Exactly solvable pieces for the mixed-spin (1, 1/2) Heisenberg model on a bond-depleted checkerboard lattice, J = (1, 1/2)

Spins 1 (A sites) and 1/2 (B sites) sit on an infinite checkerboard lattice with 1/2 of its bonds removed. Its 2D cell has four sites (A1, A2, B1, B2), and B1(−1,−1) is B1 shifted by (−1,−1) cells. Each cell's six bonds form two symmetry classes:
class 1, J₁ = 1: A1–B1, A1–B1(−1,−1), A2–B2, A2–B2(1,−1) (making chains)
class 2, J₂ = 1/2: A1–A2, A1–A2(0,1) (making chains)
H = Σ J Sᵢ·Sⱼ counts each bond once, with ħ = 1. Bound the ground-state energy per site, e.

Decimal bounds are rounded outwards (lower ones down, upper ones up). Gaps and percentages come from the printed numbers.

Let cₖ be the mean of ⟨S·S⟩ over class k. The classes have 1 and 1/2 bonds per site, so e = c₁ + (1/4)c₂. An operator inequality on a small piece, averaged over its symmetry copies, constrains c₁ and c₂ in any state. Minimizing e under such constraints gives a lower bound. A piece's sites are numbered as listed, and a sum of spins shares its letter with its quantum number.

Single bonds allow −1 ≤ c₁ ≤ 1/2 for spins 1/2 and 1 and −2 ≤ c₂ ≤ 1 for spins 1 and 1, so e ≥ −3/2, with the optimum c = (−1, −2).

Stars.
(a) On the two-arm star {B1, A1, A1(1,1)}, K = S₂+S₃ and T = S₁+K give S₁·K = (1/2)T(T+1) − (1/2)K(K+1) − 3/8, with minimum −3/2 at (K, T) = (2, 3/2) (next −1 at (1, 1/2), then 0 at (0, 1/2)). Its two bonds of class 1 give 2c₁ ≥ −3/2, which the last optimum's −2 violates.
(b) On the four-arm star {A1, B1, B1(−1,−1), A2, A2(0,1)}, K = S₂+S₃+S₄+S₅ and T = S₁+K give S₁·K = (1/2)T(T+1) − (1/2)K(K+1) − 1, with minimum −4 at (K, T) = (3, 2) (next −3 at (2, 1), then −2 at (1, 0)). Its bonds 1–2, 1–3 (class 1) and 1–4, 1–5 (class 2) give 2c₁ + 2c₂ ≥ −4, which the last optimum's −6 violates.
By (a) and (b), e = (3/8)(2c₁) + (1/8)(2c₁ + 2c₂) ≥ −9/16 − 1/2 = −17/16, now at c = (−3/4, −5/4).

Trial states give upper bounds.
Put A2 and B1 down and A1 and B2 up in every cell. Then 4 of 4 and 2 of 2 bonds are antiparallel, so c = (−1/2, −1) and e ≤ −3/4 = −0.75.
On each antiparallel bond, with i up and j down, now apply exp(−2iθ SˣᵢSʸⱼ), and write s = sin θ, u = cos θ. These gates commute, and a partner of spin S shortens a site's mean spin by u^(2S). Summing 2S over a site's partners gives m = 6 (A1, A2) and 4 (B1, B2). With g = uᵐ⁻¹, a gated bond's ⟨S·S⟩ is multiplied by gᵢgⱼ + s(gᵢ + gⱼ):
  c₁ = −(1/2)u⁸ − (1/2)su³ − (1/2)su⁵
  c₂ = −u¹⁰ − 2su⁵
At s = 0.2, c ≈ (−0.6090, −1.1766) and e ≤ −0.9031.

Each row keeps the pieces above it, except in the last column. Gaps run from the exact fractions above to the −0.9031 of the gated state, relative to its magnitude.
pieces added | inequalities kept for these pieces (the strongest for each left side) | e ≥ | gap | e ≥ from these and single bonds
single bonds | 4 | −1.5000 | 66% | −1.5000
stars | 5 | −1.0625 | 18% | −1.0625
Of the inequalities kept in all rows together, three aren't printed above, as no bound in the table needs them.

So −1.0625 ≤ e ≤ −0.9031. The gated state leaves slack 0.2820 in (a) and 0.4288 in (b). Multiplied by 3/8 and 1/8, that is 66% and 34% of the gap of 0.1594. With e ≤ −0.9031, the inequalities above force −0.750 ≤ c₁ ≤ −0.537; −1.463 ≤ c₂ ≤ −0.612. Separable pairs have c₁ ≥ −1/2, so there are entangled bonds in class 1.